The fifth ²S level of Fe²³⁺, by projecting the repulsion

Fe²³⁺ has three electrons around a clamped point nucleus of charge Z = 26. In the continuum, H = Σᵢ(pᵢ²/2 − 26/rᵢ) + Σᵢ<ⱼ 1/rᵢⱼ hartree. The sector ²S has spin 1/2, L = 0 and even parity, with multiplets at E₁ ≤ E₂ ≤ …. Enclose E₅.

Bounds and ranges are rounded outwards (lower ends down, upper ends up), with the blocks' levels rounded down. The shares kept and each step's gap come from the printed numbers.

Without repulsion the orbitals lie at −338/n², and ²S begins with 1s²2s at −760.5; 1s²3s at −713.556; 1s²4s at −697.125; 1s²5s at −689.52; 1s²6s at −685.389; 1s²7s at −682.898. So E₅ ≥ −685.389. As Z → ∞ the fifth level becomes 1s²6s. The hydrogenic Slater integrals of 1s²6s, in units of Z, are F⁰ = 5/8 for 1s²; F⁰ = 0.02634, G⁰ = 6.746×10⁻⁴ for 1s6s.

For a projector P on pair functions, Cauchy–Schwarz gives 1/r₁₂ ≥ P(P r₁₂ P)⁻¹P (Bazley). With a single function this replaces ⟨1/r₁₂⟩ by 1/⟨r₁₂⟩. At Z = 26 the three pairs of 1s²6s ²S are:
pair | number | ⟨1/r₁₂⟩ | ⟨r₁₂⟩ | share kept
1s² ¹S | 1 | F⁰ = 16.25 | 0.08413 | 73%
1s6s ³S | 3/2 | F⁰ − G⁰ = 0.6673 | 2.078 | 72%
1s6s ¹S | 1/2 | F⁰ + G⁰ = 0.7024 | 2.078 | 69%
Summed over pairs, that keeps 12.8 of a repulsion of 17.6.

Let P cover all pairs from 1s–6s, so that an electron outside this set feels no repulsion. Lower all omitted orbitals of each l to the first of them, written for instance ≥7s (Fox). This comparison Hamiltonian splits into blocks. The inner block, with all three in the set, has 70 states, starting at −739.217, −696.855, −682.231, −675.514 and −671.906. The others have infinitely degenerate levels. Here are the lowest few, one for each symmetry of the core, which is named by its largest component:
1s² ¹S + ≥7s: −663.589 − 338/49 ≥ −670.487
1s + ≥2p, ≥2p: −338.000 − 338/4 − 338/4 ≥ −507.000
No such block undercuts −671.906, so E₅ ≥ −671.906.

Next we add hydrogenic shells or compact orbitals r^(l+j) exp(−52r), j = 0, 1, …, whose one-electron levels are also replaced by lower bounds. Compact (1,1) means one s and one p in all. At each step E₅ lies above the lesser of the two block columns, and below full CI in the same orbitals, all verified in interval arithmetic. Gaps are relative to 17.421, the best CI energy's rise above −685.389, and times leave out the integrals and the other moves.
step | added | states | inner block's fifth level | lowest other block | CI | gap | seconds | other moves tried, and their gaps
1 | 1s–6s | 70 | −671.906 | ¹S + ≥7s at −670.487 | −667.637 | 25% | 0.05 | –
2 | compact (1,1) | 119 | −669.258 | ¹S + ≥7s at −667.846 | −667.688 | 9.0% | 0.04 | 7s: 23%
3 | compact (2,2,1) | 212 | −668.756 | ¹S + ≥7s at −667.355 | −667.734 | 5.9% | 0.09 | 7s: 7.7%
4 | 7s | 289 | −668.695 | ¹S + ≥8s at −665.739 | −667.896 | 4.6% | 0.1 | compact (3,3,2,1): 4.8%; 2p: 5.8%
5 | compact (3,3,2,1) | 504 | −668.520 | ¹S + ≥8s at −665.582 | −667.910 | 3.5% | 0.1 | 8s: 4.3%; 2p: 4.6%
6 | compact (5,4,3,2) | 1036 | −668.404 | ¹S + ≥8s at −665.499 | −667.925 | 2.7% | 0.2 | 8s: 3.2%; 2p: 3.5%
7 | compact (7,6,5,4,3) | 2974 | −668.280 | ¹S + ≥8s at −665.404 | −667.938 | 2.0% | 0.6 | 8s: 2.5%; 2p: 2.7%
8 | 8s | 3270 | −668.259 | ¹S + ≥9s at −664.295 | −667.957 | 1.7% | 0.6 | 2p: 2.0%
9 | 9s | 3596 | −668.249 | ¹S + ≥10s at −663.502 | −667.965 | 1.6% | 1.2 | 2p: 1.7%
10 | 10s | 3954 | −668.246 | ¹S + ≥11s at −662.916 | −667.968 | 1.6% | 2.7 | 2p: 1.6%
Thus −668.246 ≤ E₅ ≤ −667.968, from step 10.

These diagnostics are uncertified, and use unrounded values. The last CI state's repulsion of 17.2 comes mainly from the pair symmetries below. The fourth column is the share that the projection misses in each step's own CI state. The last is how far the fifth inner level, whichever state that then is, falls if this symmetry's repulsion is dropped.
symmetry | pairs | repulsion | missed at steps 1–10 | fall
¹S | 1.50 | 16.3 | 24%, 6.6%, 3.7%, 3.4%, 2.5%, 2.0%, 1.3%, 1.3%, 1.3%, 1.3% | 16.2
³S | 1.50 | 0.955 | 29%, 21%, 15%, 7.1%, 4.8%, 2.6%, 1.5%, 0.99%, 0.80%, 0.70% | 0.928
In all 0.22 is missed, 97% of it in ¹S pairs, against a last gap of 0.278. Traces aside, the CI state (in brackets, the inner block's) has 3.000 (3.000) s electrons, and in unscreened orbitals it includes 91.5% (92.9%) 1s²6s, 5.0% (3.7%) 1s²7s, 2.2% (1.8%) 1s²5s and 0.56% (0.37%) 1s²8s.

The ²S continuum starts at the lowest ¹S level of Fe²⁴⁺, which a separate calculation puts in [−659.91, −659.90]. So E₅ is bound by 8.05 to 8.35 hartree (219.0 to 227.3 eV). Step 10's other eigenvalues put E₁ in [−734.567, −734.313], E₂ in [−692.837, −692.579], E₃ in [−678.436, −678.176] and E₄ in [−671.821, −671.553]. With the inner block's next level in place of its fifth, the lower bound on E₆ first clears −667.968 at step 2, with −667.846, and reaches −666.098 at step 10, which proves E₆ − E₅ ≥ 1.870.

Beyond first order, Δ = E₅ + (73/72)Z² − 0.67701Z lies in [−0.460, −0.181]. Projection and CI at other charges give:
Si¹¹⁺, Z = 14 (1s–10s + 25 compact): E₅ in [−189.575, −189.434], Δ in [−0.331, −0.189]
Ar¹⁵⁺, Z = 18 (1s–10s + 25 compact): E₅ in [−316.690, −316.500], Δ in [−0.377, −0.186]